Is there a gap in a qutrit chain with the moves 01 ↔ 10 and 11 ↔ 20?

Each site of an infinite chain has the states |0⟩, |1⟩, |2⟩, and H = Σhᵢ, where hᵢ acts on 2 consecutive sites as P₁ + P₂ + P₃, with orthogonal projectors on
P₁: 2|01⟩ + 3|10⟩
P₂: |11⟩ + 3|20⟩
P₃: the span of |12⟩, |21⟩, |22⟩
Bound Δ, the infimum of the positive spectrum over all finite defects and domain walls between zero-energy states.

All bounds are rounded outwards (lower ones down, upper ones up). The percentage width comes from the printed bounds, as does the percentage after “at least”, which is rounded down.

The moves conserve the count N(1) + 2N(2). Up to period 3, the repeating pattern on which no term acts is 0.

Upper bounds. H maps a finite defect in such patterns only to other shapes and positions of it, and any positive level among these is at least Δ (z is the Bloch phase per step, tried at ±1). A search of hundreds of defects for low levels gave this example:
- …000 1 000… only hops, in steps of 1. On it 13H = 13 + 6z + 6z⁻¹. At z = −1 this is 1/13.

On 3 sites, h₁+h₂ splits the strings on which it acts into connected classes:
001 010 100: [[4,6,0], [6,13,6], [0,6,9]]/13, eigenvalues 0, 7/13, 19/13
011 020 101 110 200: [[53,39,60,0,0], [39,117,0,0,0], [60,0,130,60,0], [0,0,60,103,39], [0,0,0,39,117]]/130, characteristic polynomial x(8450x⁴ − 33800x³ + 48055x² − 28510x + 5823), eigenvalues 0, 0.447, 0.917, 1.08, 1.55
012 102: [[17,6], [6,9]]/13, characteristic polynomial 13x² − 26x + 9, eigenvalues (13 − 2√13)/13, (13 + 2√13)/13
021 (and 1 more with this spectrum): 1
111 120 201 210: [[26,39,39,0], [39,247,0,0], [39,0,157,60], [0,0,60,220]]/130, characteristic polynomial (x − 1)(x − 2)(1300x² − 2600x + 157), eigenvalues 0.0623, 1, 1.94, 2
112 202: [[11,3], [3,9]]/10, characteristic polynomial 10x² − 20x + 9, eigenvalues (10 − √10)/10, (10 + √10)/10
121 (and 4 more with this spectrum): 2
211 220: [[11,3], [3,19]]/10, eigenvalues 1, 2

Lower bounds. Let εₘ be the least nonzero level of m consecutive terms with open ends. Terms more than 1 apart commute, so their products are ≥ 0, and ‖h‖ ≤ 1. Squaring the block and adding its translates, as Knabe did, then gives Δ ≥ (mεₘ − 1)/(m − 1), which no length below makes positive. More flexibly, a semidefinite program makes Σᵢⱼhᵢhⱼ/(m − |i − j|) − γΣhᵢ/m + Y⊗1 − 1⊗Y ≥ 0 on the block, where Y acts on the excited states of m − 1 terms, within each class of strings that they connect. Over all translates Y cancels and only distant products are missing, so H² ≥ γH and Δ ≥ γ.
m | largest matrix | εₘ ≥ | in the class of | unknowns in Y | γ | seconds
2 | 5 | 0.0623 | 111 | 5 | fails (≈ −0.34) | 0.03
3 | 12 | 0.0413 | 0111 | 39 | 0.0680 | 0.2
4 | 30 | 0.0336 | 00111 | 243 | 0.0769230 | 0.4
5 | 76 | 0.0303 | 000111 | – | not run | 0.09
6 | 196 | 0.0288 | 0000111 | – | not run | 0.2

What mattered at m = 4. Each version of that inequality is limited by a worst block state (uncertified), whose products at distance 0, 1, … add up to about the best γ, in units of its energy. With Y = 0 it has 2, 14, 50, 34% of its energy on successive terms, whereas Y forces equal shares.
version | % of its energy in the leading parts of h | products by distance | γ
Y = 0 | P₃: 47, P₂: 31, P₁: 22 | 1.000, −1.332, 0.075, 0.003 | none
no products beyond distance 1 | P₃: 45, P₂: 44, P₁: 11 | 1.0000, −0.9755 | 0.0244
full | P₁: 100 | 1.0000, −0.9231, ≈0, ≈0 | 0.0769230

So 0.0769230 ≤ Δ ≤ 1/13, a width of under 0.001% of the upper bound. The level ε₆ ≤ 0.0289, with <1, 1, 4, 14, 48, 33% of its energy on successive terms, lies at least 62% below Δ: the ends put it inside the bulk gap.